Raising a lower bound a few operators at a time: 6 electrons in 5 orbitals of oxirane

Oxirane (C₂H₄O, SMILES C1CO1, with its heavy atoms numbered from the left). Bond lengths in Å: C1–C2 1.46; C1–H5 1.08. We keep 6 electrons in 5 localized RHF/6-31G orbitals, and freeze the other 18. Filled in the mean field: 1 = σ(C1–H5), 2 = σ(C1–C2), 3 = p(O). Empty: 4 = σ*(C1–C2), 5 = σ*(C1–H5).

Let a_p and b_p remove an up and a down electron from orbital p, and E_pq = a_p†a_q + b_p†b_q. Then H = Σ h_pq E_pq + ½ Σ (pq|rs) (E_pq E_rs − δ_qr E_ps) is defined by these rounded integrals, with h_pq = h_qp and (pq|rs) = (qp|rs) = (rs|pq). Any others are set to zero. That can drop small repulsion integrals, apart from their mean field, which we add to h. With that and the rounding, this H is only a model of the active space. Energies are in millihartree.
h11 = −2755, h22 = −2808, h33 = −2499, h44 = −1990, h55 = −1849, h12 = −119, h13 = −71, h14 = −54, h15 = −261, h23 = −6, h24 = −194, h25 = −27, h34 = −3, h45 = −29
(11|11) = 699, (11|22) = 402, (11|33) = 281, (11|44) = 412, (11|55) = 644, (22|22) = 659, (22|33) = 329, (22|44) = 598, (22|55) = 403, (33|33) = 767, (33|44) = 332, (33|55) = 285, (44|44) = 590, (44|55) = 412, (55|55) = 643
(12|12) = 18, (13|13) = 2, (14|14) = 24, (15|15) = 159, (24|24) = 153, (25|25) = 17, (35|35) = 8, (45|45) = 21
(11|12) = 16, (11|13) = −9, (11|15) = 7, (11|23) = 3, (11|24) = 106, (11|25) = 22, (11|34) = 2, (11|35) = 25, (11|45) = 6, (22|12) = 19, (22|13) = 8, (22|14) = 33, (22|15) = 92, (22|25) = 5, (22|35) = 6, (22|45) = 10, (33|12) = −3, (33|13) = 8, (33|15) = 42, (33|25) = −7, (33|35) = −48, (33|45) = −8, (44|12) = 11, (44|13) = 7, (44|14) = 23, (44|15) = 98, (44|35) = 5, (44|45) = 2, (55|12) = 11, (55|13) = −8, (55|14) = −3, (55|15) = −9, (55|23) = 2, (55|24) = 106, (55|25) = 16, (55|35) = 25
(12|14) = 18, (12|15) = 7, (12|23) = 2, (12|24) = 12, (12|25) = 15, (12|45) = 16, (13|15) = 11, (14|15) = 4, (14|24) = −4, (14|25) = 15, (14|45) = 19, (15|24) = 41, (15|25) = −4, (15|35) = −7, (15|45) = −7, (23|25) = 2, (24|25) = 7, (24|35) = 7, (24|45) = −3, (25|45) = 17

E₀ is the lowest energy of this finite-basis H for 6 electrons with total spin 0. ⟨H⟩ is linear in the moments γ_pq = ⟨E_pq⟩ and Γ(pq|rs) = ⟨E_pq E_rs⟩ − δ_qr γ_ps, the spin-free one- and two-electron reduced density matrices (RDMs). As H is real, we can take the state to be real, with γ_pq = γ_qp and Γ(pq|rs) = Γ(rs|pq) = Γ(qp|sr). Minimizing ⟨H⟩ over all values of the moments that meet a chosen set of necessary conditions is a semidefinite program, and gives a lower bound (the variational 2-RDM method, or bootstrap).

Our operators are the excitations E_pq, the triplet excitations M_pq = √6 b_p†a_q, the singlet pairs S_pq = b_q a_p + b_p a_q, the triplet pairs T_pq = √6 a_q a_p, the hole pairs S† and T†, and c_p = √2 a_p and c†. The square roots only clear fractions. Averaging a state over all directions of its spin leaves γ and Γ unchanged, so we always do so, for trial states too. Then γ and Γ determine the averages of our operators' products. Normal ordering gives
⟨E_pq†E_rs⟩ = δ_pr γ_qs + Γ(qp|rs)
⟨M_pq†M_rs⟩ = 3δ_pr γ_qs − Γ(qp|rs) − 2Γ(qs|rp)
⟨T_pq†T_rs⟩ = Γ(pr|qs) − Γ(ps|qr)
For holes, add 2δ_pq w_rs + 2δ_rs w_pq − δ_ps w_rq − δ_rq w_ps to each Γ(pq|rs), where w = δ − γ.

The N-representability conditions that we impose are:
- Sum rules, two for the number of electrons and one for the total spin: Σ γ_pp = 6, Σ_r Γ(pq|rr) = 5γ_pq and Σ_r Γ(pr|rq) = −γ_pq.
- Box bounds: 0 ≤ γ_pp ≤ 2, 0 ≤ Γ(pp|qq) ≤ 4, and any other γ is within ±1 and Γ within ±2.
- ⟨A†A⟩ ≥ 0 for each single operator A above.
- The square O†O has ⟨O†O⟩ ≥ 0 for every real combination O of the operators in a chosen basis, so that their moment matrix ⟨A†B⟩ is positive semidefinite. It has a block for each type of operator, and the constant 1 counts as type E. Complete blocks give the P (S, T), Q (S†, T†) and G (E, M) conditions.

This H is small enough to diagonalize, so we do that first. To make a trial state, we take the main kets of the exact lowest state, and optimize and round their amplitudes. This trial state, which we don't normalize, gives an upper bound. In its kets, pq creates the singlet pair a_p†b_q† + a_q†b_p†, and pp creates a_p†b_p†.
ψ = 500|11 22 33⟩ − 47|11 33 44⟩ − 45|22 33 55⟩ + 6|12 33 45⟩ − 5|22 33 44⟩ + 5|33 44 55⟩ − 4|13 22 55⟩ − 4|15 24 33⟩ − 3|11 33 55⟩ − 3|12 33 44⟩ − 3|12 33 55⟩ − 2|11 24 35⟩
Its energy is U ≈ −10022.641, and its correlation energy, counted from its first ket, is 32. The orbitals hold 1.98, 1.98, 2.00, 0.02 and 0.02 electrons. By the gap we mean U minus the lower bound, and by a gain or loss a rise or fall of the lower bound. We also solve with complete blocks beforehand, and use that bound and E₀ to judge our progress and decide when to stop.

We start with these operators in the basis:
Complete blocks: S, T
The bound is then −10500.

At each step we look for single operators or small groups that would rule out the current minimizer, and shortlist them, mainly by cheap estimates that use ψ. We try each candidate by solving again, and keep the one that raises the bound most per operator. Those that we show or work through are picked afterwards: the winner, and a sample that favours large gains and violations. Choices are made before rounding, and ties or very near ties are broken arbitrarily. Gains, losses and computed bounds follow from the rounded gaps, so a very small gain or loss shows as zero. Moments, matrix entries, weights and other diagnostics are each rounded from unrounded values, so they can disagree in the last digits, or show as zero when small. Numbers are computed in floating point unless they are called proved. Proved bounds are rounded outwards, and the windows between them come from the printed numbers, as do percentages. By the minimizer we mean the optimal moments, taken near their analytic centre if they aren't unique.

The dual solution is a certificate: it writes ⟨H⟩ as the bound plus nonnegative terms, such as weighted squares. A term's slack is its value in ψ, so the slacks add up to the gap and show where the bound, or ψ, falls short. In a tight certificate, an operator's square can therefore have a large weight only if the operator nearly annihilates ψ. A certificate's split into squares isn't unique, so squares that we quote in different places can come from different splits.

Step 1. The gap is 477. We try 22 candidates, and show 10.
(a) The minimizer has Γ(24|33) = 0.96 (0.00 in ψ; coefficient 0 in ⟨H⟩) and Γ(23|34) = −0.51 (0.00 in ψ; coefficient 0 in ⟨H⟩). For A = T23† and B = T34†,
⟨A†A⟩ = 6 − 3γ22 − 3γ33 + Γ(22|33) − Γ(23|32) = 0
⟨A†B⟩ = 3γ24 + Γ(23|34) − Γ(24|33) = −1.46, ⟨B†B⟩ = 6 − 3γ33 − 3γ44 + Γ(33|44) − Γ(34|43) = 0.02
So O = A + B has ⟨O†O⟩ = −2.9, against less than 0.01 in ψ.
Adding T23† and T34† gains 77.
(b) The minimizer has γ12 = 0.50 (0.00 in ψ; coefficient −238 in ⟨H⟩, counting every term with this moment). For A = T24† and B = T14†,
⟨A†A⟩ = 6 − 3γ22 − 3γ44 + Γ(22|44) − Γ(24|42) = 0
⟨A†B⟩ = −3γ12 + Γ(12|44) − Γ(14|42) = −1.66, ⟨B†B⟩ = 6 − 3γ11 − 3γ44 + Γ(11|44) − Γ(14|41) = 0.20
So O = A + 0.9B has ⟨O†O⟩ = −2.8, against 0.04 in ψ.
Adding T14† and T24† gains 80.
(c) The minimizer has Γ(11|24) = −1.04 (0.00 in ψ; coefficient 212 in ⟨H⟩). For A = M12 and B = M14,
⟨A†A⟩ = 3γ22 − 2Γ(11|22) − Γ(12|21) = 0.00
⟨A†B⟩ = 3γ24 − 2Γ(11|24) − Γ(12|41) = 1.64, ⟨B†B⟩ = 3γ44 − 2Γ(11|44) − Γ(14|41) = 0
So O = A − B has ⟨O†O⟩ = −3.3, against 0.05 in ψ.
Adding M12 and M14 gains 93.
Gains from other candidates: E12 and E33 → 68; M11, M23 and M31 → 23; M12 and M21 → 13; M13 and M32 → 0; T13† and T23† → 85; T15† and T35† → 41; c1† and c3† → 39.
We keep M12 and M14. Since M12 puts an electron into the nearly full σ(C1–H5), it nearly annihilates ψ, and its square averages to only 0.049 there. The new certificate has M12 in the square of M14 − 0.99 M12, with weight 47, and its cross terms with M12 supply 188 of the coefficient 212 of Γ(11|24) in ⟨H⟩.

In tables, O combines the new operators, and perhaps some already in the basis, so that its square has a negative average at the minimizer.

Step 2. The gap is 384. We try 29 candidates, and show 10.
Slack in each block or other part of the certificate, leaving out any that rounds to zero: box bounds 160, single operators 2, M 2, S 139, T 81.
The off-diagonal moments that lower the minimizer's energy most, relative to ψ, are γ12 = 0.58 (0.00 in ψ; coefficient −238 in ⟨H⟩), Γ(15|22) = −0.57 (0.00 in ψ; coefficient 184 in ⟨H⟩), γ13 = 0.66 (0.00 in ψ; coefficient −142 in ⟨H⟩) and Γ(11|24) = −0.28 (0.00 in ψ; coefficient 212 in ⟨H⟩).
The minimizer has Γ(12|42) = −0.134 (0.00 in ψ; coefficient 24 in ⟨H⟩), γ22 = 1.95, γ44 = 0.10, Γ(11|22) = 3.78, Γ(12|21) = −1.88, Γ(22|44) = 0.09 and Γ(24|42) = −0.05. For O = M12 − M24,
⟨O†O⟩ = [3γ22 − 2Γ(11|22) − Γ(12|21)] + [3γ44 − 2Γ(22|44) − Γ(24|42)] + 6Γ(12|42) = 0.17 + 0.17 − 0.80 = −0.46, against 0.10 in ψ.
Adding M24 gains 1.
Other candidates:
add | O | ⟨O†O⟩ | in ψ | gain
E21, E33 | E21 − 0.4 E33 | −1.0 | 0.66 | 76
M11 | M11 + M12 | −1.5 | 0.06 | 1
M11, M31 | M11 + M31 | −7.5 | 0.01 | 22
M21 | M12 − M21 | −7.4 | 0.12 | 13
M22 | M22 + 0.9 M12 − 0.8 M14 | −0.83 | 0.040 | 0
M23 | M12 − M23 | −4.7 | 0.11 | 2
M32 | M12 + M32 | −3.7 | 0.04 | 13
T15†, T25† | T15† + T25† | −3.6 | 0.05 | 87
c1†, c3† | c1† + c3† | −1.2 | 0.02 | 40
We keep T15† and T25†. Since T25† puts an electron into the nearly full σ(C1–C2), it nearly annihilates ψ, and its square averages to only 0.055 there. The new certificate has T25† in the square of T15† + 0.96 T25†, with weight 42.

Step 3. The gap is 297.3. We try 37 candidates.
Terms with most slack, taking at most one from each block: the square of S55 − 0.94 S15 + 0.69 S11 + 0.67 S24 + … with weight 28 has 66; the square of T25 − 0.94 T34 − 0.54 T35 − 0.51 T23 + … with weight 22 has 60; 12(2 − Γ(13|22)) has 23.
As a check, we then solve for each operator not yet in block M, with these gains: M11 → 3.1; M13 → 2.3; M15 → 4.0; M21 → 13.1; M22 → 3.2; M23 → 8.7; M24 → 3.9; M25 → 0.1; M31 → 14.2; M32 → 14.3; M33 → 26.2; M34 → 0.8; M35 → 0.0; M41 → 6.0; M42 → 7.3; M43 → 1.9; M44 → 4.4; M45 → 0.3; M51 → 2.0; M52 → 0.1; M53 → 1.1; M54 → 0.4; M55 → 1.5.
And for each not yet in block T†: T12† → 4.0; T13† → 0.3; T14† → 0.5; T23† → 0.6; T24† → 1.0; T34† → 0.0; T35† → 56.1; T45† → 0.3.
The best of these is also the best of our candidates. We keep T35†, which puts a triplet pair into p(O) and σ*(C1–H5). The new certificate has T35† in the square of T35† + 0.43 T15† − 0.09 T25†, with weight 35, and its cross terms with T35† supply −90 of the coefficient −142 of γ13 in ⟨H⟩.

If a square averages to −v at the minimizer, forcing it up to zero should raise the bound by about kv²/2, where k is its stiffness. A new operator often gains more than that, since it allows other squares too. One extra solve gives the stiffness of every square: 1/k = gᵀ(∇²Φ)⁻¹g, where g is the gradient of that average with respect to the independent moments, and Φ = −μ Σ log det is the interior-point solver's barrier, summed over the blocks and scalar inequalities, at the central path's point with μ = gap/200. These estimates can be a poor guide, so we leave them out at steps where box bounds account for much of the gap.

Step 4. The gap is 241.2. We try 36 candidates, and show 10.
Slack by part: single operators 2, M 2, S 166, T 69, T† 2.
(a) The minimizer has Γ(12|22) = −1.16 (0.00 in ψ; coefficient 38 in ⟨H⟩), γ22 = 1.94, Γ(11|22) = 3.73, Γ(12|21) = −1.79 and Γ(22|22) = 1.89. For O = M12 − M22,
⟨O†O⟩ = [3γ22 − 2Γ(11|22) − Γ(12|21)] + [3γ22 − 3Γ(22|22)] + 6Γ(12|22) = 0.15 + 0.15 − 6.96 = −6.66, against 0.06 in ψ.
Adding M22 would give the enlarged matrix the lowest eigenvalue −3.3, whose eigenvector's square has stiffness 1.6, which suggests a gain of 8.7. It gains 5.9.
(b) The minimizer has Γ(12|33) = 1.13 (0.00 in ψ; coefficient −6 in ⟨H⟩), Γ(13|32) = 0.46 (0.00 in ψ; coefficient 0 in ⟨H⟩), γ33 = 1.93 and Γ(33|33) = 1.85. For O = M12 + M33,
⟨O†O⟩ = [3γ22 − 2Γ(11|22) − Γ(12|21)] + [3γ33 − 3Γ(33|33)] − 2[Γ(12|33) + 2Γ(13|32)] = 0.15 + 0.24 − 4.10 = −3.71, against 0.05 in ψ.
Adding M33 would give eigenvalue −2.0 and stiffness 15, so we expect 30. It gains 17.6.
Gains from other candidates: E32 and E34 → 14.5; M13 → 1.6; M21 → 9.8; M24 → 3.5; M41 → 6.2; M44 → 3.9; S13† and S23† → 16.2; T13† → 11.3.
We keep M33, which flips the spin in p(O).

Step 5. The gap is 223.6. We try 35 candidates, and show 10.
Off the diagonal, the energy is lowered most by Γ(15|22) = −0.75 (0.00 in ψ; coefficient 184 in ⟨H⟩), Γ(11|24) = −0.30 (0.00 in ψ; coefficient 212 in ⟨H⟩) and Γ(24|24) = −0.50 (−0.19 in ψ; coefficient 153 in ⟨H⟩).
The minimizer has Γ(14|14) = 0.46 (−0.02 in ψ; coefficient 24 in ⟨H⟩) and Γ(11|24) = −0.30 (0.00 in ψ; coefficient 212 in ⟨H⟩). For A = M14, B = M12 and C = M41,
⟨A†A⟩ = 3γ44 − 2Γ(11|44) − Γ(14|41) = 0.22
⟨A†B⟩ = 3γ24 − 2Γ(11|24) − Γ(12|41) = 0.22, ⟨B†B⟩ = 3γ22 − 2Γ(11|22) − Γ(12|21) = 0.22
⟨A†C⟩ = −3Γ(14|14) = −1.38, ⟨B†C⟩ = −3Γ(12|14) = 0.44, ⟨C†C⟩ = 3γ11 − 2Γ(11|44) − Γ(14|41) = 5.48
So O = A − 0.6B + 0.3C has ⟨O†O⟩ = −0.46, against 0.59 in ψ.
Adding M41 would give eigenvalue −0.32 and stiffness 39, so we expect 2.0. It gains 8.9.
Other candidates:
add | lowest eigenvector of the enlarged matrix | eigenvalue −v | eigenvector's square in ψ | k | kv²/2 | gain
E12, E14 | 0.7 E14 − 0.7 E12 | −0.51 | 0.009 | 150 | 20 | 15.1
M13 | 0.7 M13 − 0.7 M33 + 0.2 M12 + 0.06 M14 | −2.9 | 0.03 | 2.5 | 11 | 10.0
M21 | 0.7 M21 − 0.7 M12 − 0.03 M14 | −5.2 | 0.06 | 1.4 | 19 | 13.5
M23 | 0.7 M23 − 0.7 M12 + 0.3 M33 + … | −3.5 | 0.05 | 1.2 | 7.4 | 7.5
M31 | 0.7 M31 − 0.6 M33 + 0.3 M12 + 0.07 M14 | −3.3 | <0.01 | 2.3 | 13 | 13.4
S11†, S13† | 0.7 S11† − 0.7 S13† | −2.3 | 0.02 | 8.6 | 23 | 14.8
T12† | 0.7 T12† − 0.6 T25† − 0.2 T35† − 0.1 T15† | −0.93 | 0.022 | 32 | 14 | 15.1
T13† | 0.7 T13† + 0.6 T35† + 0.4 T15† + 0.1 T25† | −1.0 | <0.01 | 30 | 15 | 14.0
T34† | 0.8 T35† − 0.5 T34† − 0.3 T25† + 0.3 T15† | −0.12 | 0.004 | 190 | 1.4 | 2.5
We keep T12†, which puts a triplet pair into σ(C1–H5) and σ(C1–C2).

Step 6. The gap is 208.5. We try 35 candidates, and show 9.
Terms with most slack: the square of S15 − 0.99 S55 − 0.63 S11 − 0.6 S44 + … with weight 36 has 58; the square of T34 + 0.25 T23 − 0.22 T25 + 0.16 T35 + … with weight 62 has 30.
(a) The minimizer has Γ(12|41) = 0.63 (0.00 in ψ; coefficient 36 in ⟨H⟩), γ22 = 1.94, γ24 = 0.04, γ44 = 0.13, Γ(12|21) = −1.84 and Γ(14|41) = −0.07. For O = E12 − E14,
⟨O†O⟩ = [γ22 + Γ(12|21)] + [γ44 + Γ(14|41)] − 2[γ24 + Γ(12|41)] = 0.10 + 0.06 − 1.34 = −1.18, against 0.02 in ψ.
Adding E12 and E14 would give eigenvalue −0.59 and stiffness 170, so we expect 30. They gain 15.5.
(b) The minimizer has Γ(12|41) = 0.63 (0.00 in ψ; coefficient 36 in ⟨H⟩) and Γ(11|24) = −0.33 (0.00 in ψ; coefficient 212 in ⟨H⟩). For A = T12† and B = T14†,
⟨A†A⟩ = 6 − 3γ11 − 3γ22 + Γ(11|22) − Γ(12|21) = 0.06
⟨A†B⟩ = −3γ24 + Γ(11|24) − Γ(12|41) = −1.07, ⟨B†B⟩ = 6 − 3γ11 − 3γ44 + Γ(11|44) − Γ(14|41) = 0.06
So O = A + B has ⟨O†O⟩ = −2.0, against 0.05 in ψ.
Adding T14† would give eigenvalue −1.0 and stiffness 73, so we expect 37. It gains 23.8.
Gains from other candidates: M13 → 12.0; M21 → 16.3; M23 → 11.4; M32 → 0.4; M35 → 2.4; S11† and S13† → 24.3; S11† and S22† → 14.8.
We keep T14†, which puts a triplet pair into σ(C1–H5) and σ*(C1–C2).

Step 7. The gap is 184.7. We try 32 candidates, and show 11.
(a) The minimizer has Γ(12|32) = −1.34 (0.00 in ψ; coefficient 4 in ⟨H⟩), γ22 = 1.97, γ33 = 1.93, Γ(11|22) = 3.84, Γ(12|21) = −1.90, Γ(22|33) = 3.80 and Γ(23|32) = −1.90. For O = M12 − M23,
⟨O†O⟩ = [3γ22 − 2Γ(11|22) − Γ(12|21)] + [3γ33 − 2Γ(22|33) − Γ(23|32)] + 6Γ(12|32) = 0.13 + 0.09 − 8.04 = −7.82, against 0.11 in ψ.
Adding M23 would give eigenvalue −4.2 and stiffness 1.5, so we expect 13. It gains 13.1.
(b) The minimizer has Γ(12|12) = −1.90 (0.00 in ψ; coefficient 18 in ⟨H⟩) and γ11 = 1.93. For O = M12 − M21,
⟨O†O⟩ = [3γ22 − 2Γ(11|22) − Γ(12|21)] + [3γ11 − 2Γ(11|22) − Γ(12|21)] + 6Γ(12|12) = 0.13 + 0.01 − 11.40 = −11.26, against 0.1 in ψ.
Adding M21 would give eigenvalue −5.7 and stiffness 5.0, so we expect 81. It gains 24.3.
Gains from other candidates: E12 and E21 → 20.0; M22 → 2.8; M24 → 1.5; M41 → 10.9; M42 → 5.1; M43 → 5.7; S11† and S13† → 26.1; S11† and S22† → 20.8; T24† → 11.2.
We keep M21, which moves an electron from σ(C1–H5) to σ(C1–C2) and flips its spin. The new certificate has M21 in the square of M21 − 0.27 M14 + 0.09 M33 − 0.09 M12, with weight 22, and its cross terms with M21 supply 12 of the coefficient 18 of Γ(12|12) in ⟨H⟩.

Step 8. The gap is 160.4. We try 32 candidates.
Slack by part: single operators 2, M 3, S 116, T 36, T† 3.
Off the diagonal, the energy is lowered most by Γ(15|22) = −0.38 (0.00 in ψ; coefficient 184 in ⟨H⟩), Γ(24|24) = −0.44 (−0.19 in ψ; coefficient 153 in ⟨H⟩), Γ(14|22) = −0.54 (0.00 in ψ; coefficient 66 in ⟨H⟩) and Γ(15|15) = −0.38 (−0.18 in ψ; coefficient 159 in ⟨H⟩).
As a check, we then solve for each operator not yet in block M, with these gains: M11 → 1.4; M13 → 15.8; M15 → 5.3; M22 → 3.3; M23 → 3.8; M24 → 24.1; M25 → 3.2; M31 → 17.9; M32 → 4.2; M34 → 4.4; M35 → 4.9; M41 → 0.1; M42 → 5.9; M43 → 2.5; M44 → 3.5; M45 → 0.7; M51 → 0.2; M52 → 0.1; M53 → 0.4; M54 → 0.6; M55 → 0.2.
And for each not yet in block T†: T13† → 8.8; T23† → 8.9; T24† → 17.9; T34† → 2.3; T45† → 2.1.
The best of these is also the best of our candidates. We keep M24, which moves an electron from σ*(C1–C2) to σ(C1–C2) and flips its spin.

Step 9. The gap is 136.3. We try 31 candidates, and show 7.
Terms with most slack: the square of S15 − 0.65 S55 − 0.35 S11 + 0.33 S13 + … with weight 76 has 43; the square of T45 + 0.62 T25 − 0.16 T12 − 0.1 T14 + … with weight 79 has 13.
The minimizer has Γ(11|14) = −0.078 (0.00 in ψ; coefficient 0 in ⟨H⟩), γ11 = 1.93 (1.98 in ψ), γ14 = 0.018, γ44 = 0.07, Γ(11|11) = 1.88, Γ(11|44) = 0.06 and Γ(14|41) = −0.02. For O = M11 − M14,
⟨O†O⟩ = [3γ11 − 3Γ(11|11)] + [3γ44 − 2Γ(11|44) − Γ(14|41)] − 2[3γ14 − 3Γ(11|14)] = 0.15 + 0.11 − 0.58 = −0.32, against 0.008 in ψ.
Adding M11 would give eigenvalue −0.20 and stiffness 5.8, so we expect 0.1. It gains 1.3.
Other candidates:
add | eigenvector | −v | in ψ | k | kv²/2 | gain
E11, E13 | E13 − 0.3 E11 | −0.36 | 0.39 | 180 | 12 | 9.5
M11, M13 | 0.7 M13 + 0.5 M11 − 0.4 M33 − 0.08 M14 + … | −5.2 | 0.03 | 3.1 | 42 | 26.3
M13 | 0.7 M13 − 0.7 M33 + 0.09 M12 − 0.08 M14 + … | −3.3 | 0.03 | 2.8 | 15 | 14.8
M15 | 0.7 M12 − 0.7 M15 + 0.3 M33 − 0.1 M14 + … | −0.35 | 0.042 | 34 | 2.1 | 3.9
M31 | 0.7 M31 − 0.7 M33 + 0.08 M21 + 0.05 M12 + … | −3.3 | <0.01 | 3.0 | 16 | 14.4
S11†, S13† | 0.7 S11† − 0.7 S13† | −2.6 | 0.02 | 17 | 57 | 20.7
We keep M13, which moves an electron from p(O) to σ(C1–H5) and flips its spin.

Step 10. The gap is 121.5. We try 31 candidates, and show 6.
The minimizer has Γ(22|35) = 0.55 (0.00 in ψ; coefficient 12 in ⟨H⟩) and Γ(23|52) = −0.49 (0.00 in ψ; coefficient 4 in ⟨H⟩). For A = T23† and B = T25†,
⟨A†A⟩ = 6 − 3γ22 − 3γ33 + Γ(22|33) − Γ(23|32) = 0.05
⟨A†B⟩ = −3γ35 + Γ(22|35) − Γ(23|52) = 0.62, ⟨B†B⟩ = 6 − 3γ22 − 3γ55 + Γ(22|55) − Γ(25|52) = 0.02
So O = A − B has ⟨O†O⟩ = −1.2, against 0.05 in ψ.
Adding T23† would give eigenvalue −0.74 and stiffness 15, so we expect 4.1. It gains 5.6.
Other candidates:
add | eigenvector | −v | in ψ | k | kv²/2 | gain
E22, E32, E33 | 0.7 E32 − 0.5 E33 + 0.5 E22 | −1.3 | 0.01 | 6.4 | 5.4 | 1.9
M11 | 0.7 M11 + 0.6 M13 − 0.3 M12 − 0.3 M21 + … | −3.1 | 0.03 | 2.5 | 12 | 11.5
M23 | 0.7 M23 + 0.5 M33 − 0.5 M21 − 0.2 M12 + … | −4.0 | 0.04 | 1.6 | 13 | 15.4
M25 | 0.7 M25 + 0.5 M13 − 0.4 M21 + 0.3 M33 + … | −0.62 | 0.021 | 19 | 3.7 | 4.4
M32 | 0.7 M32 + 0.5 M33 − 0.4 M12 − 0.3 M13 + … | −4.1 | 0.02 | 0.83 | 7.0 | 11.1
We keep M23, which moves an electron from p(O) to σ(C1–C2) and flips its spin.

Step 11. The gap is 106.1. We try 29 candidates, and show 10.
Off the diagonal, the energy is lowered most by Γ(15|22) = −0.34 (0.00 in ψ; coefficient 184 in ⟨H⟩), γ24 = 0.12 (0.00 in ψ; coefficient −388 in ⟨H⟩) and Γ(15|24) = −0.49 (−0.06 in ψ; coefficient 82 in ⟨H⟩).
add | eigenvector | −v | in ψ | k | kv²/2 | gain
E11, E33, E35 | 0.7 E35 + 0.5 E11 − 0.5 E33 | −0.46 | 0.009 | 170 | 18 | 14.7
M22 | 0.7 M22 − 0.5 M21 − 0.4 M12 + 0.3 M14 + … | −0.84 | 0.021 | 0.80 | 0.3 | 1.1
M25 | 0.7 M25 − 0.7 M21 − 0.2 M23 − 0.1 M12 + … | −0.68 | 0.026 | 68 | 16 | 12.4
M31 | 0.7 M31 − 0.7 M13 − 0.1 M23 + … | −5.6 | 0.03 | 0.12 | 1.9 | 3.1
M35 | 0.7 M35 + 0.6 M33 − 0.3 M13 + 0.2 M21 + … | −0.80 | 0.012 | 17 | 5.4 | 11.4
M51 | 0.9 M13 − 0.3 M33 + 0.2 M23 − 0.2 M51 + … | −0.14 | 0.19 | 29 | 0.3 | 1.3
M53 | 0.7 M33 + 0.6 M23 + 0.2 M12 + 0.2 M53 + … | −0.14 | 0.20 | 72 | 0.7 | 1.4
S11†, S33† | 0.7 S33† + 0.7 S11† | −3.7 | 0.02 | 0.28 | 1.9 | 1.7
T23† | 0.7 T23† − 0.6 T25† + 0.3 T14† − 0.09 T15† + … | −0.79 | 0.034 | 20 | 6.2 | 6.6
T45† | 0.7 T12† − 0.7 T25† + 0.2 T35† − 0.1 T45† + … | −0.12 | 0.14 | 410 | 3.0 | 4.2
We keep M25, which moves an electron from σ*(C1–H5) to σ(C1–C2) and flips its spin.

Step 12. The gap is 93.7. We try 28 candidates.
Slack by part: single operators 2, M 7, S 59, T 24, T† 2.
Terms with most slack: the square of S55 − 0.82 S15 + 0.29 S11 + 0.25 S44 + … with weight 114 has 21; the square of T45 + 0.47 T25 − 0.2 T14 − 0.15 T12 + … with weight 89 has 12.
As a check, we then solve for each operator not yet in block M, with these gains: M11 → 3.5; M15 → 14.4; M22 → 2.3; M31 → 2.4; M32 → 0.2; M34 → 0.8; M35 → 16.6; M41 → 2.3; M42 → 3.9; M43 → 1.3; M44 → 1.1; M45 → 0.3; M51 → 0.9; M52 → 6.1; M53 → 1.0; M54 → 0.8; M55 → 1.4.
And for each not yet in block T†: T13† → 10.1; T23† → 10.1; T24† → 3.3; T34† → 2.0; T45† → 4.6.
The best of these is also the best of our candidates. We keep M35, which moves an electron from σ*(C1–H5) to p(O) and flips its spin. The new certificate has M35 in the square of M33 + 0.95 M35 − 0.11 M14 − 0.08 M24 + …, with weight 26, and its cross terms with M35 supply 4.1 of the coefficient 14 of Γ(24|53) in ⟨H⟩.

Step 13. The gap is 77.1. We try 28 candidates, and show 11.
(a) The minimizer has Γ(11|12) = 0.24 (0.00 in ψ; coefficient 32 in ⟨H⟩), γ11 = 1.94, Γ(11|11) = 1.91, Γ(11|22) = 3.81 and Γ(12|21) = −1.91. For O = M11 + M21,
⟨O†O⟩ = [3γ11 − 3Γ(11|11)] + [3γ11 − 2Γ(11|22) − Γ(12|21)] − 6Γ(11|12) = 0.09 + 0.11 − 1.44 = −1.24, against 0.05 in ψ.
Adding M11 would give eigenvalue −1.0 and stiffness 0.69, so we expect 0.3. It gains 6.8.
(b) The minimizer has Γ(11|35) = −0.12 (0.00 in ψ; coefficient 50 in ⟨H⟩), γ35 = 0.068 (0.00 in ψ; coefficient 0 in ⟨H⟩), γ33 = 1.94 (2.00 in ψ), γ55 = 0.09, Γ(11|33) = 3.84, Γ(11|55) = 0.06, Γ(13|31) = −1.87, Γ(13|51) = 0.09 and Γ(15|51) = −0.03. For O = M13 − 0.8 M15,
⟨O†O⟩ = [3γ33 − 2Γ(11|33) − Γ(13|31)] + 0.64[3γ55 − 2Γ(11|55) − Γ(15|51)] − 1.6[3γ35 − 2Γ(11|35) − Γ(13|51)] = 0.01 + 0.12 − 0.57 = −0.44, against 0.085 in ψ.
Adding M15 would give eigenvalue −0.38 and stiffness 30, so we expect 2.2. It gains 7.0.
(c) The minimizer has Γ(15|24) = −0.66 (−0.06 in ψ; coefficient 82 in ⟨H⟩), γ44 = 0.08 and Γ(24|42) = −0.03. For O = E24 + 0.3 E51,
⟨O†O⟩ = [γ44 + Γ(24|42)] + 0.09[γ11 + Γ(15|51)] + 0.6Γ(15|24) = 0.050 + 0.172 − 0.396 = −0.174, against 0.16 in ψ.
Adding E24 and E51 would give eigenvalue −0.15 and stiffness 390, so we expect 4.4. They gain 6.3.
Gains from other candidates: E15 and E42 → 4.4; M31 → 2.8; M32 → 3.1; M54 → 2.0; M55 → 4.7; S33† and S35† → 7.5; T24† → 4.8; T45† → 3.7.
We keep M15, which moves an electron from σ*(C1–H5) to σ(C1–H5) and flips its spin.

Steps 14 to 27, showing only what we keep:
step | gap | add | O | ⟨O†O⟩ | in ψ | gain
14 | 70.1 | M22 | M21 − M22 | −3.9 | 0.05 | 8.4
15 | 61.7 | T45† | T12† + 0.6 T14† − 0.2 T45† | −0.19 | 0.24 | 6.9
16 | 54.8 | M42 | M24 − 0.2 M42 | −0.075 | 0.068 | 5.0
17 | 49.8 | M31 | M13 − M31 | −6.6 | 0.05 | 5.9
18 | 43.9 | M51 | M15 − 0.8 M31 − 0.2 M51 | −0.20 | 0.073 | 6.2
19 | 37.7 | M52 | M14 − 0.8 M12 − 0.1 M52 | −0.085 | 0.070 | 3.2
20 | 34.5 | M41 | M25 − 0.6 M23 − 0.2 M41 | −0.043 | 0.21 | 1.8
21 | 32.7 | M32 | M23 + M32 | −7.1 | 0.06 | 1.7
22 | 31.0 | M34 | M12 + M34 | −0.71 | 0.049 | 1.6
23 | 29.40 | E15, E24, E42, E51 | E15 + E24 + 0.3 E42 + 0.3 E51 | −0.48 | 0.13 | 15.49
24 | 13.91 | E53 | E24 + 0.1 E42 + 0.1 E53 | −0.031 | 0.019 | 1.88
25 | 12.03 | S11†, S55† | S11† + 0.1 S55† | −0.055 | 0.0008 | 3.51
26 | 8.52 | M11 | M11 + M31 | −0.082 | 0.0059 | 1.71
27 | 6.81 | S22†, S44† | S22† + 0.5 S11† + 0.1 S44† | −0.050 | 0.010 | 2.02

With 34 operators added, the bound is −10027.43 and the gap is 4.79. We stop here to keep the program small.

To judge what completing one block would gain, we can add up kv²/2 over the negative eigenvectors that it would have at the last minimizer:
block | lowest eigenvalue | Σ kv²/2 | gain
E | −0.037 | 1.6 | 3.23
M | −0.028 | 0.21 | 0.56
S† | −0.016 | 0.58 | 1.16
T† | −0.033 | 0.50 | 0.71
Completing every block, which gives all of P, Q and G, would leave a gap of 1.100. Adding the T1 and T2 conditions as well, ⟨O†O + OO†⟩ ≥ 0 for every cubic O, would leave 0.159.

To see which of the first 18 choices still matter, we take each out of the final basis in turn:
operators | gain when added | loss if removed now
M12, M14 | 93 | 8.94
T15†, T25† | 87 | 1.14
T35† | 56.1 | 0.16
M33 | 17.6 | 3.18
T12† | 15.1 | 0.07
T14† | 23.8 | 0.63
M21 | 24.3 | 2.71
M24 | 24.1 | 9.56
M13 | 14.8 | 3.24
M23 | 15.4 | 0.14
M25 | 12.4 | 2.32
M35 | 16.6 | 6.04
M15 | 7.0 | 8.46
M22 | 8.4 | 1.63
T45† | 6.9 | 0.00
M42 | 5.0 | 3.23
M31 | 5.9 | 6.32
M51 | 6.2 | 2.77

A cheaper search takes the candidate with the highest score per operator at each step, without trying the others. Let −v be the lowest eigenvalue that the candidate's block would have at the minimizer, and s the average in ψ of that eigenvector's square. To offset the factors √6, we divide the violations in blocks M, T and T† by 3 before comparing them. From the same start, each score picks up to 13 operators, and stops sooner if it finds no candidate that fits. These are its picks, and the gap after each:
By the violation v: S11† and S22† → 464; S33† → 464; S13† → 453; S23† → 443; E12 and E32 → 394; S12† → 351; E31 → 269.8; S35† → 246.8; S14† → 206.3; E34 → 155.8; S24† → 120.1.
By the relative violation v/(v + s): T13† and T35† → 469; T23† → 383; T12† → 321; T34† → 238.9; T15† → 234.7; T24† → 230.2; T25† → 217.8; T14† → 213.5; S23† and S33† → 213.3; S13† → 171.8; S35† → 169.0.
By their product v²/(v + s): S11† and S22† → 464; S33† → 464; S13† → 453; S23† → 443; E12 and E32 → 394; S12† → 351; E31 → 269.8; S35† → 246.8; S14† → 206.3; E34 → 155.8; S24† → 120.1.
The search above left 93.7 after 13 operators.

The sum-of-squares certificate for the conditions that we chose, rounded to rational numbers and verified in exact arithmetic, proves E₀ ≥ −10027.43. These are some of its main squares:
weight | operator | slack
287 | E24 + 0.18 E15 + 0.11 E42 + 0.06 E51 + … | 0.33
179 | E15 + 0.1 E51 + 0.04 E42 + … | 0.10
123 | S11† + 0.1 S55† + 0.08 S22† + 0.03 S44† | 0.09
107 | S55 − 0.4 S15 + 0.13 S35 + 0.1 S11 + … | 0.27
85 | M24 − 0.41 M33 + 0.31 M22 − 0.11 M11 + … | 0.41
55 | S22† + 0.1 S44† + … | 0.02
To see why E24 and E42 go together, note that E24|11 33 44⟩ = E42|11 22 33⟩. These kets have amplitudes −47 and 500 in ψ, so they cancel in E24 + 0.094 E42. Its square averages to 0.0018 in ψ, against 0.019 for E24 alone.
Note that E15|22 33 55⟩ = E51|11 22 33⟩. These kets have amplitudes −45 and 500 in ψ, so they cancel in E15 + 0.09 E51. Its square averages to 0.0018 in ψ, against 0.018 for E15 alone.
Note that S11†|22 33 55⟩ = S55†|11 22 33⟩. These kets have amplitudes −45 and 500 in ψ, so they cancel in S11† + 0.09 S55†. Its square averages to 0.00041 in ψ, against 0.033 for S11† alone.

With the trial state, we have proved −10027.43 ≤ E₀ ≤ −10022.64, a window of 4.79, or 15% of ψ's correlation energy. Our earlier diagonalization gave E₀ ≈ −10022.80, so the lower bound is off by 4.63 and the upper by 0.16.